Two-dimensional He with a screening length of 0.6: a lower bound from the local energy, built term by term

Electrons 1 and 2 move in the xy plane around a fixed nucleus of charge 2. Their distances from it are a and b, and from each other u, and ∇ acts on the coordinates of both. A plasma screens each interaction over a length of 0.6. E is the ground-state energy. In atomic units
  H = −∇²/2 + V, with V = −2 exp(−5a/3)/a − 2 exp(−5b/3)/b + exp(−5u/3)/u.
A large variational calculation gives E ≈ −7.7905 (computed). The task is to prove a lower bound without a basis set.

For x ≥ 0, 1 − 2x/(2 + x) ≤ exp(−x) ≤ 1 − 12x/(12 + 6x + x²). So for lower bounds V may be replaced by the smaller, rational
  V = −2/a − 2/b + 1/u + 72/(5(4.32 + 3.6a + a²)) + 72/(5(4.32 + 3.6b + b²)) − 2/(1.2 + u).
The configurations are |a − b| ≤ u ≤ a + b. The cosines of the triangle's angles at 1, 2 and the nucleus are c₁ = (a² + u² − b²)/(2au), c₂ = (b² + u² − a²)/(2bu) and c = (a² + b² − u²)/(2ab). The lowest state is unique and has no nodes, so it is a function of a, b and u that is symmetric in a and b. With Δ = ∇²,
  |∇a|² = 1, |∇b|² = 1, |∇u|² = 2, ∇a·∇b = 0, ∇a·∇u = c₁, ∇b·∇u = c₂, Δa = 1/a, Δb = 1/b, Δu = 2/u.

The local energy of φ = exp(−S) is
  W = Hφ/φ = V + ΔS/2 − |∇S|²/2.
For any state ψ of this form, integration by parts gives ⟨ψ|H − W|ψ⟩ = ∫|∇ψ − ψ∇φ/φ|²/2 ≥ 0, so E ≥ inf W (Barta's inequality). Here S must be finite inside the region. It may have cusps, but no kink across a surface, which would add a delta function to W. W is concave in the coefficients of S, so optimizing them is a convex problem with one constraint for each configuration, and only a few constraints are active. Adding a multiple of f to S changes W at the rate Δf/2 − ∇S·∇f. It can raise the best bound by at most its coefficient times the sum of these rates, weighted by the active constraints' Lagrange multipliers. Limits are for ε → 0⁺. Where W diverges, the constraint is that its leading coefficient is not negative, and the rates are those of that coefficient. The rates use the printed coefficients. Multipliers and optimized values are only computed. The multipliers add up to 1, apart from those where W diverges, and negligible ones are left out. “Proved” means that W ≥ the bound, with its denominators cleared, was verified rigorously for all configurations by Bernstein subdivision. Proved bounds are rounded down, and the gaps and their percentages come from the bounds and E as printed.

Start with S = α(a + b) + βu, for which
  W = (α − 4)/(2a) + (α − 4)/(2b) + (β + 1)/u − α² − β² − αβc₁ − αβc₂ + 72/(5(4.32 + 3.6a + a²)) + 72/(5(4.32 + 3.6b + b²)) − 2/(1.2 + u).
With β = 0.02 and α = 4, E ≥ −16.2 is proved, which leaves a gap of 8.4 to the computed E.
At the optimum, the active constraints are:
  (1) a = 302, b = 301, u = 3 (1° apart as seen from the nucleus): multiplier 0.97
  (2) a = 100, b = 100, u = 200 (in line on opposite sides of the nucleus): multiplier 0.03
  (3) a = 1/ε + ε, b = ε, u = 1/ε (electron 2 at the nucleus, electron 1 far away, in line on the same side of the nucleus): εW → α/2 − 2, multiplier 16
Constraint (2) lies on a = 0.5u, b = 0.5u, where
  W = (2α + β − 7)/u − (α + β)² + 144/(5(4.32 + 1.8u + 0.25u²)) − 2/(1.2 + u).

Each new term comes from a scan of simple ones, with constants sized from the variational wave function. Every candidate in turn is added, with all the coefficients roughly optimized, and one is picked by how much of the gap it closes, with a penalty for a long Δf. The other candidates shown are sampled afterwards, favouring those that gain, but leaving out any that beat it or nearly tie. Pairs of the candidates shown are tried too, though some may be skipped. A pair is kept only if it looks clearly better than those tried that include the term picked and have no tiny coefficient. The search also tries dropping a term that it added earlier, or changing any constant in it. These tries are reported only when they are adopted.

Round 1. About 110 candidates are tried for a term γf, including these:
  f = ln(1 + a) + ln(1 + b), Δf = 1/(a(1 + a)) − 1/(1 + a)² + 1/(b(1 + b)) − 1/(1 + b)².
  f = ln(0.5 + a + b − u), Δf = 1/(a(0.5 + a + b − u)) + 1/(b(0.5 + a + b − u)) − 2/(u(0.5 + a + b − u)) − 2(2 − c₁ − c₂)/(0.5 + a + b − u)².
  f = ln(0.3 + (a − u)²) + ln(0.3 + (b − u)²).
  f = ln(0.1 + (a − u)²) + ln(0.1 + (b − u)²).
With all the coefficients optimized again:
  f | rates at (1), (2), (3) | weighted sum | best γ | bound
  ln(1 + a) + ln(1 + b) | −0.026, −0.080, 0.5 | 8.0 | 2.3 | −9.7
  ln(0.5 + a + b − u) | −0.014, 0.01, 1 | 16 | 0.17 | −13.9
  ln(0.3 + (a − u)²) + ln(0.3 + (b − u)²) | −0.057, −0.16, 0 | −0.060 | no gain (meaning under about 1% of what is left to gain)
  ln(0.1 + (a − u)²) + ln(0.1 + (b − u)²) | −0.057, −0.16, 0 | −0.060 | no gain
Keep ln(1 + a) + ln(1 + b), so that S = α(a + b) + βu + γ(ln(1 + a) + ln(1 + b)).
With γ = 2.3, β = −0.06 and α = 1.8, E ≥ −9.69 is proved, which leaves a gap of 1.9.
At the optimum, the active constraints are:
  (1) a = 0.657, b = 0.069, u = 0.588 (in line on the same side of the nucleus): multiplier 0.66
  (2) a = 0.34, b = 0.12, u = 0.46 (in line on opposite sides of the nucleus): multiplier 0.34
Constraint (1) lies on a = b + ℓ, u = ℓ for some ℓ, where
  W = (α − 4)/(2b) + (β + 1)/ℓ + γ/(2b(1 + b)) − γ/(2(1 + b)²) + γ/(2(1 + b + ℓ)(b + ℓ)) − γ/(2(1 + b + ℓ)²) + 72/(5(4.32 + 3.6b + 3.6ℓ + b² + 2bℓ + ℓ²)) + 72/(5(4.32 + 3.6b + b²)) − 2/(1.2 + ℓ) + (α − 4)/(2(b + ℓ)) − (α + β + γ/(1 + b + ℓ))²/2 − (α − β + γ/(1 + b))²/2.

Round 2. About 100 candidates are tried for a term δf, including these:
  f = b²/(1 + a + u)² + a²/(1 + b + u)².
  f = b²/(3 + a + u) + a²/(3 + b + u).
  f = b²/(0.3 + a + u) + a²/(0.3 + b + u).
  f = ln(0.1 + (a − u)²) + ln(0.1 + (b − u)²).
With all the coefficients optimized again:
  f | rates at (1), (2) | weighted sum | best δ | bound
  b²/(1 + a + u)² + a²/(1 + b + u)² | −2.0, 0.38 | −1.2 | −0.99 | −9.05
  b²/(3 + a + u) + a²/(3 + b + u) | −0.51, 0.18 | −0.28 | −0.50 | −9.54
  b²/(0.3 + a + u) + a²/(0.3 + b + u) | −4.9, 1.2 | −2.8 | −0.44 | −8.99
  ln(0.1 + (a − u)²) + ln(0.1 + (b − u)²) | −5.9, −17 | −9.7 | −0.030 | −9.54
Keep b²/(0.3 + a + u) + a²/(0.3 + b + u), so that S = α(a + b) + βu + γ(ln(1 + a) + ln(1 + b)) + δ(b²/(0.3 + a + u) + a²/(0.3 + b + u)).
With δ = −0.45, γ = 1.1, β = −0.33 and α = 2.9, E ≥ −9.01 is proved, which leaves a gap of 1.2.
At the optimum, the active constraints are:
  (1) a = 0.434, b = 0.107, u = 0.404 (67° apart as seen from the nucleus): multiplier 0.95
  (2) a = 1/ε + 0.5, b = 0.5, u = 1/ε + 1 (electron 1 far away, in line on opposite sides of the nucleus): multiplier 0.05
  (3) a = ε + ε², b = ε², u = ε (both at the nucleus, in line on the same side of the nucleus): ε²W → α/2 + γ/2 − 2, multiplier 2.7
Constraint (2) lies on a = 1/ε + 0.5ℓ, b = 0.5ℓ, u = 1/ε + ℓ for some ℓ, where
  W → (α − δ − 4)/ℓ − (α + β + δ)²/2 + γ/(ℓ(1 + 0.5ℓ)) − γ/(2(1 + 0.5ℓ)²) + 72/(5(4.32 + 1.8ℓ + 0.25ℓ²)) − (α + β − 2δ + γ/(1 + 0.5ℓ))²/2.

Round 3. About 100 candidates are tried for a term ηf, including these:
  f = (a − u)²/(0.3 + a + u) + (b − u)²/(0.3 + b + u).
  f = u², Δf = 8. It makes ε²W → −4η² at a = 1/ε + 0.5, b = 0.5, u = 1/ε, so η = 0.
  f = u²/(0.3 + a + b + u), Δf = 8/(0.3 + a + b + u) − u²/(a(0.3 + a + b + u)²) − u²/(b(0.3 + a + b + u)²) − 2u(5 + 2c₁ + 2c₂)/(0.3 + a + b + u)² + 4u²(2 + c₁ + c₂)/(0.3 + a + b + u)³.
  f = (a − u)²/(3 + a + u) + (b − u)²/(3 + b + u).
With all the coefficients optimized again:
  f | rates at (1), (2), (3) | weighted sum | best η | bound
  (a − u)²/(0.3 + a + u) + (b − u)²/(0.3 + b + u) | 4.1, 3.3, 0 | 4.1 | 0.21 | −8.43
  u²/(0.3 + a + b + u) | 0.95, −3.4, 0 | 0.73 | 0.96 | −8.56
  (a − u)²/(3 + a + u) + (b − u)²/(3 + b + u) | 1.1, 3.3, 0 | 1.2 | 0.13 | −8.90
Keep (a − u)²/(0.3 + a + u) + (b − u)²/(0.3 + b + u), so that S = α(a + b) + βu + γ(ln(1 + a) + ln(1 + b)) + δ(b²/(0.3 + a + u) + a²/(0.3 + b + u)) + η((a − u)²/(0.3 + a + u) + (b − u)²/(0.3 + b + u)).
With η = 0.21, δ = −0.6, γ = 1.23, β = −0.62 and α = 2.914, E ≥ −8.45 is proved, which leaves a gap of 0.66.
At the optimum, the active constraints are:
  (1) a = 0.326, b = 0.118, u = 0.271 (53° apart as seen from the nucleus): multiplier 0.65
  (2) a = 3.1665, b = 0.0865, u = 3.253 (in line on opposite sides of the nucleus): multiplier 0.17
  (3) a = 0.6195, b = 0.0425, u = 0.662 (in line on opposite sides of the nucleus): multiplier 0.15
  (4) a = 3.03, b = 2.4, u = 0.63 (in line on the same side of the nucleus): multiplier 0.03

Round 4. About 100 candidates are tried for a term ζf, including these:
  f = ln(0.5 + a + b), Δf = 1/(a(0.5 + a + b)) + 1/(b(0.5 + a + b)) − 2/(0.5 + a + b)².
  f = (a − u)/(3 + a + u) + (b − u)/(3 + b + u).
  f = ab/(0.5 + a + b), Δf = a/(b(0.5 + a + b)) + b/(a(0.5 + a + b)) − 3a/(0.5 + a + b)² − 3b/(0.5 + a + b)² + 4ab/(0.5 + a + b)³.
  f = u²/(0.3 + a + b + u).
  f = b²/(a + u) + a²/(b + u), Δf = 4/(a + u) − b²/(a(a + u)²) − 2b²/(u(a + u)²) − 4bc₂/(a + u)² + 2b²(3 + 2c₁)/(a + u)³ + 4/(b + u) − a²/(b(b + u)²) − 2a²/(u(b + u)²) − 4ac₁/(b + u)² + 2a²(3 + 2c₂)/(b + u)³.
  f = ln(0.3 + u²), Δf = 8/(0.3 + u²) − 8u²/(0.3 + u²)².
  f = 1/(0.3 + a + b + u), Δf = −1/(a(0.3 + a + b + u)²) − 1/(b(0.3 + a + b + u)²) − 2/(u(0.3 + a + b + u)²) + 4(2 + c₁ + c₂)/(0.3 + a + b + u)³.
With all the coefficients optimized again:
  f | rates at (1), (2), (3), (4) | weighted sum | best ζ | bound
  ln(0.5 + a + b) | −2.3, −0.14, 4.5, −0.93 | −0.87 | −0.18 | −8.35
  (a − u)/(3 + a + u) + (b − u)/(3 + b + u) | −1.6, 1.3, 4.4, −1.9 | −0.22 | no gain
  ab/(0.5 + a + b) | −0.45, 1.2, 3.6, −1.5 | 0.41 | 0.17 | −8.39
  u²/(0.3 + a + b + u) | 2.2, −4.2, −4.2, 0.93 | 0.11 | 0.20 | −8.42
  b²/(a + u) + a²/(b + u) | 0.83, 1.1, −0.045, −7.5 | 0.49 | no gain
  ln(0.3 + u²) | 7.0, −3.7, −9.4, 5.6 | 2.7 | 0.065 | −8.34
  1/(0.3 + a + b + u) | 3.7, 0.16, 1.4, 0.066 | 2.6 | 0.013 | −8.40
Keep ln(0.3 + u²), so that S = α(a + b) + βu + γ(ln(1 + a) + ln(1 + b)) + δ(b²/(0.3 + a + u) + a²/(0.3 + b + u)) + η((a − u)²/(0.3 + a + u) + (b − u)²/(0.3 + b + u)) + ζ ln(0.3 + u²).
With ζ = 0.06, η = 0.2, δ = −0.7, γ = 1.1, β = −0.725 and α = 3.04, E ≥ −8.36 is proved, which leaves a gap of 0.57.
At the optimum, the active constraints are:
  (1) a = 0.499, b = 0.099, u = 0.509 (90° apart as seen from the nucleus): multiplier 0.39
  (2) a = 0.244, b = 0.104, u = 0.172 (37° apart as seen from the nucleus): multiplier 0.28
  (3) a = 0.618, b = 0.061, u = 0.679 (in line on opposite sides of the nucleus): multiplier 0.26
  (4) a = 3.8, b = 2.6, u = 1.2 (in line on the same side of the nucleus): multiplier 0.07

Round 5. About 100 candidates are tried for a term κf, including these:
  f = au/(3 + a + b + u) + bu/(3 + a + b + u).
  f = (a − b)²/(2 + a + b), Δf = 2(a − b)/(a(2 + a + b)) − 2(a − b)/(b(2 + a + b)) + 4/(2 + a + b) − (a − b)²/(a(2 + a + b)²) − (a − b)²/(b(2 + a + b)²) + 4(a − b)²/(2 + a + b)³.
  f = ln(0.1 + (a − b)²), Δf = 2(a − b)/(a(0.1 + (a − b)²)) − 2(a − b)/(b(0.1 + (a − b)²)) + 4/(0.1 + (a − b)²) − 8(a − b)²/(0.1 + (a − b)²)².
  f = (a − b)²/(0.5 + u), Δf = 2(a − b)/(a(0.5 + u)) − 2(a − b)/(b(0.5 + u)) + 4/(0.5 + u) − 2(a − b)²/(u(0.5 + u)²) + 4(a − b)(c₂ − c₁)/(0.5 + u)² + 4(a − b)²/(0.5 + u)³.
  f = a²/(0.3 + a) + b²/(0.3 + b), Δf = 4/(0.3 + a) − 5a/(0.3 + a)² + 2a²/(0.3 + a)³ + 4/(0.3 + b) − 5b/(0.3 + b)² + 2b²/(0.3 + b)³.
  f = (a − u)²/(1 + a + u) + (b − u)²/(1 + b + u).
With all the coefficients optimized again:
  f | rates at (1), (2), (3), (4) | weighted sum | best κ | bound
  au/(3 + a + b + u) + bu/(3 + a + b + u) | −0.11, 0.55, −0.10, 0.97 | 0.15 | 0.18 | −8.32
  (a − b)²/(2 + a + b) | −0.10, 0.68, −2.0, 0.80 | −0.31 | −0.15 | −8.32
  ln(0.1 + (a − b)²) | −11, 7.8, −20, 1.3 | −7.2 | −0.020 | −8.23
  (a − b)²/(0.5 + u) | −0.45, 1.3, −2.8, 1.1 | −0.46 | −0.18 | −8.30
  a²/(0.3 + a) + b²/(0.3 + b) | 0.60, 1.6, 1.7, −5.3 | 0.75 | 0.13 | −8.27
  (a − u)²/(1 + a + u) + (b − u)²/(1 + b + u) | 0.73, 3.8, −5.8, −5.6 | −0.55 | −0.14 | −8.29
Keep ln(0.1 + (a − b)²), so that S = α(a + b) + βu + γ(ln(1 + a) + ln(1 + b)) + δ(b²/(0.3 + a + u) + a²/(0.3 + b + u)) + η((a − u)²/(0.3 + a + u) + (b − u)²/(0.3 + b + u)) + ζ ln(0.3 + u²) + κ ln(0.1 + (a − b)²).
With κ = −0.02, ζ = 0.09, η = 0.17, δ = −0.56, γ = 1.13, β = −0.71 and α = 2.93, E ≥ −8.24 is proved, which leaves a gap of 0.45.

In all, S = 2.93(a + b) − 0.71u + 1.13(ln(1 + a) + ln(1 + b)) − 0.56(b²/(0.3 + a + u) + a²/(0.3 + b + u)) + 0.17((a − u)²/(0.3 + a + u) + (b − u)²/(0.3 + b + u)) + 0.09 ln(0.3 + u²) − 0.02 ln(0.1 + (a − b)²)
gives E ≥ −8.24. The gap is 5.3% of the first one. Optimized, all the terms give −8.23, and leaving out one that was added earlier would give:
  without ln(1 + a) + ln(1 + b): −12.6
  without b²/(0.3 + a + u) + a²/(0.3 + b + u): −9.54
  without (a − u)²/(0.3 + a + u) + (b − u)²/(0.3 + b + u): −8.77
  without ln(0.3 + u²): −8.39